Order of two Bloch levels at Z in an orthorhombic lattice with space group P222

A particle in the infinite continuum has H = −∇² + V, with

V = 0.3 C₁ − 0.3 C₂ − 0.4 C₃ − 0.4 C₄
C₁ = cos x
C₂ = cos z
C₃ = cos y cos z
C₄ = sin x sin y sin z

The coordinates are the phases bᵢ·r of the cell's reciprocal basis, so ∇² = ∂x² + 0.75∂y² + 1.25∂z², with energies in units of ħ²b₁²/2m. Reciprocal vectors G = (h, j, l) have integer entries, and |G|² = h² + 0.75j² + 1.25l².

At Bloch vector k = (0, 0, 1/2), sector A is even under (x, y, z) → (−x, −y, z) and (−x, y, −z). Sector B is even under (−x, −y, z), and odd under (−x, y, −z). Bound their lowest levels, E_A and E_B, and Δ = E_B − E_A.

Bounds are rounded outwards (lower ones down, upper ones up), and each term in a sum's upper bound is rounded up. Percentages and bounds on Δ come from the printed numbers.

Term by term V ≥ −(0.3×1 + 0.3×1 + 0.4×1 + 0.4×1) = −1.4, and subdividing the cell proves V ≥ v = −1.01.

Sector A has symmetrized waves of kinetic energy 0.3125, 1.0625, 1.3125, …, of which seven are needed.

function | kinetic energy t | mean square
f₁ = cos(z/2) | 0.3125 | 1/2
f₂ = cos y cos(z/2) | 1.0625 | 1/4
f₃ = cos x cos(z/2) | 1.3125 | 1/4
f₄ = sin x sin y sin(z/2) | 2.0625 | 1/8
f₅ = cos(3z/2) | 2.8125 | 1/2
f₆ = cos y cos(3z/2) | 3.5625 | 1/4
f₇ = sin x sin y sin(3z/2) | 4.5625 | 1/8

C₁f₁ = f₃
C₂f₁ = (1/2) f₁ + (1/2) f₅
C₃f₁ = (1/2) f₂ + (1/2) f₆
C₄f₁ = (1/2) f₄ + (1/2) f₇
Vf₁ = −0.15 f₁ − 0.2 f₂ + 0.3 f₃ − 0.2 f₄ − 0.15 f₅ − 0.2 f₆ − 0.2 f₇

So f₁ has energy θ = 0.3125 − 0.15 = 0.1625, and squared couplings (after normalization) w₂ = 0.2²/2 = 0.02, w₃ = 0.3²/2 = 0.045, w₄ = 0.2²/4 = 0.01, w₅ = 0.15² = 0.0225, w₆ = 0.2²/2 = 0.02 and w₇ = 0.2²/4 = 0.01. W = V − v is nonnegative with mean 0.86 in f₁, so Cauchy–Schwarz gives W ≥ |Wf₁⟩⟨Wf₁|/⟨f₁, Wf₁⟩ (Aronszajn). This rank-one term lifts the lowest level of −∇² + v from −0.6975 to at least E, for any E between that and the next level, 0.0525, at which Σ w/(t + v − E) ≤ 0.86²/(E + 0.6975) − 0.86. At E = −0.07 the left side is 0.02/0.1225 + 0.045/0.3725 + 0.01/1.1225 + 0.0225/1.8725 + 0.02/2.6225 + 0.01/3.6225 ≤ 0.164 + 0.121 + 0.009 + 0.013 + 0.008 + 0.003 = 0.318 and the right is at least 0.318, so E_A ≥ −0.07. V averages −0.15 in f₃, so f₁ + u f₃ has energy (0.1625 + 0.3 u + 0.58125 u²)/(1 + 0.5 u²), and u = −0.29 gives E_A ≤ 0.12.

Sector B starts at t = 0.3125, 1.0625, 1.3125, …, of which seven are needed.

function | t | mean square
g₁ = sin(z/2) | 0.3125 | 1/2
g₂ = cos y sin(z/2) | 1.0625 | 1/4
g₃ = cos x sin(z/2) | 1.3125 | 1/4
g₄ = sin x sin y cos(z/2) | 2.0625 | 1/8
g₅ = sin(3z/2) | 2.8125 | 1/2
g₆ = cos y sin(3z/2) | 3.5625 | 1/4
g₇ = sin x sin y cos(3z/2) | 4.5625 | 1/8

C₁g₁ = g₃
C₂g₁ = −(1/2) g₁ + (1/2) g₅
C₃g₁ = −(1/2) g₂ + (1/2) g₆
C₄g₁ = (1/2) g₄ − (1/2) g₇
Vg₁ = 0.15 g₁ + 0.2 g₂ + 0.3 g₃ − 0.2 g₄ − 0.15 g₅ − 0.2 g₆ + 0.2 g₇

Here θ = 0.3125 + 0.15 = 0.4625, and w₂ = 0.2²/2 = 0.02, w₃ = 0.3²/2 = 0.045, w₄ = 0.2²/4 = 0.01, w₅ = 0.15² = 0.0225, w₆ = 0.2²/2 = 0.02 and w₇ = 0.2²/4 = 0.01. Now W has mean 1.16, and E = 0.01 lies between −0.6975 and 0.0525. The sum is 0.02/0.0425 + 0.045/0.2925 + 0.01/1.0425 + 0.0225/1.7925 + 0.02/2.5425 + 0.01/3.5425 ≤ 0.471 + 0.154 + 0.010 + 0.013 + 0.008 + 0.003 = 0.659, against 1.16²/0.7075 − 1.16 ≥ 0.741, so E_B ≥ 0.01. V averages 0.15 in g₃, so g₁ + u g₃ has energy (0.4625 + 0.3 u + 0.73125 u²)/(1 + 0.5 u²), and u = −0.29 gives E_B ≤ 0.42.

So far −0.11 ≤ Δ ≤ 0.49, which leaves the order open. Now let P project on a sector's n functions of least kinetic energy, listed above or not. Ritz's upper bound ignores the rest. Schur's lower bound keeps the couplings to them, but lowers V to −1.01 among them. Aronszajn's lowers W = V + 1.01 ≥ 0 to WP(PWP)⁻¹PW, and also bounds the second level, which Temple's inequality needs.

sector | n | Ritz (upper) | Schur | Aronszajn | Temple | (upper − best lower)/splitting | time
A | 1 | 0.17 | −0.11 | −0.07 | no bound | 78% | 12 ms
A | 3 | 0.096 | 0.050 | 0.055 | −0.021 | 13% | 14 ms
A | 7 | 0.080 | 0.063 | 0.064 | 0.024 | 5.2% | 14 ms
A | 16 | 0.06784 | 0.06752 | 0.06753 | 0.06550 | 0.10% | 27 ms
A | 36 | 0.0675749 | 0.0675652 | 0.0675653 | 0.0674533 | 0.0031% | 29 ms
A | 81 | 0.06756613 | 0.06756610 | 0.06756610 | 0.06756570 | 9.8×10⁻⁶% | 68 ms
B | 1 | 0.47 | −0.02 | 0.01 | no bound | 150% | 8 ms
B | 3 | 0.396 | 0.356 | 0.358 | 0.295 | 12% | 7 ms
B | 7 | 0.3808 | 0.3713 | 0.3715 | 0.3494 | 3.0% | 8 ms
B | 16 | 0.37417 | 0.37391 | 0.37391 | 0.37235 | 0.085% | 9 ms
B | 36 | 0.3739578 | 0.3739530 | 0.3739530 | 0.3738972 | 0.0016% | 54 ms

Hence 0.30638687 ≤ Δ ≤ 0.30639170, and A is lower. Among all the levels at this k (uncertified), E_A is band 1 and E_B is band 2.

First-order perturbation theory gives Δ = 0.3. Second order gives 0.1625 − 0.02/0.75 − 0.045/1 − 0.01/1.75 − 0.0225/2.5 − 0.02/3.25 − 0.01/4.25 ≈ 0.067612 for A, which is provably too high, by about 0.015% of |Δ|. For B it gives 0.4625 − 0.02/0.75 − 0.045/1 − 0.01/1.75 − 0.0225/2.5 − 0.02/3.25 − 0.01/4.25 ≈ 0.367612, which is provably too low, by about 2.1% of |Δ|.

Against E_B ≈ 0.37395, at n = 7 the Ritz value, 0.38080, is 0.00685 too high and the Schur bound, 0.37132, is 0.00263 too low. The omitted part of the state has mean kinetic energy 3.9 and mean potential −0.1 (uncertified), where the bound assumes −1.01. Giving every omitted function the least of their kinetic energies, 3.5625, makes the Schur bound 0.36963, which multiplies its error by 1.6. Using the floor −1.4 instead makes the Schur bound 0.36950, which multiplies its error by 1.7.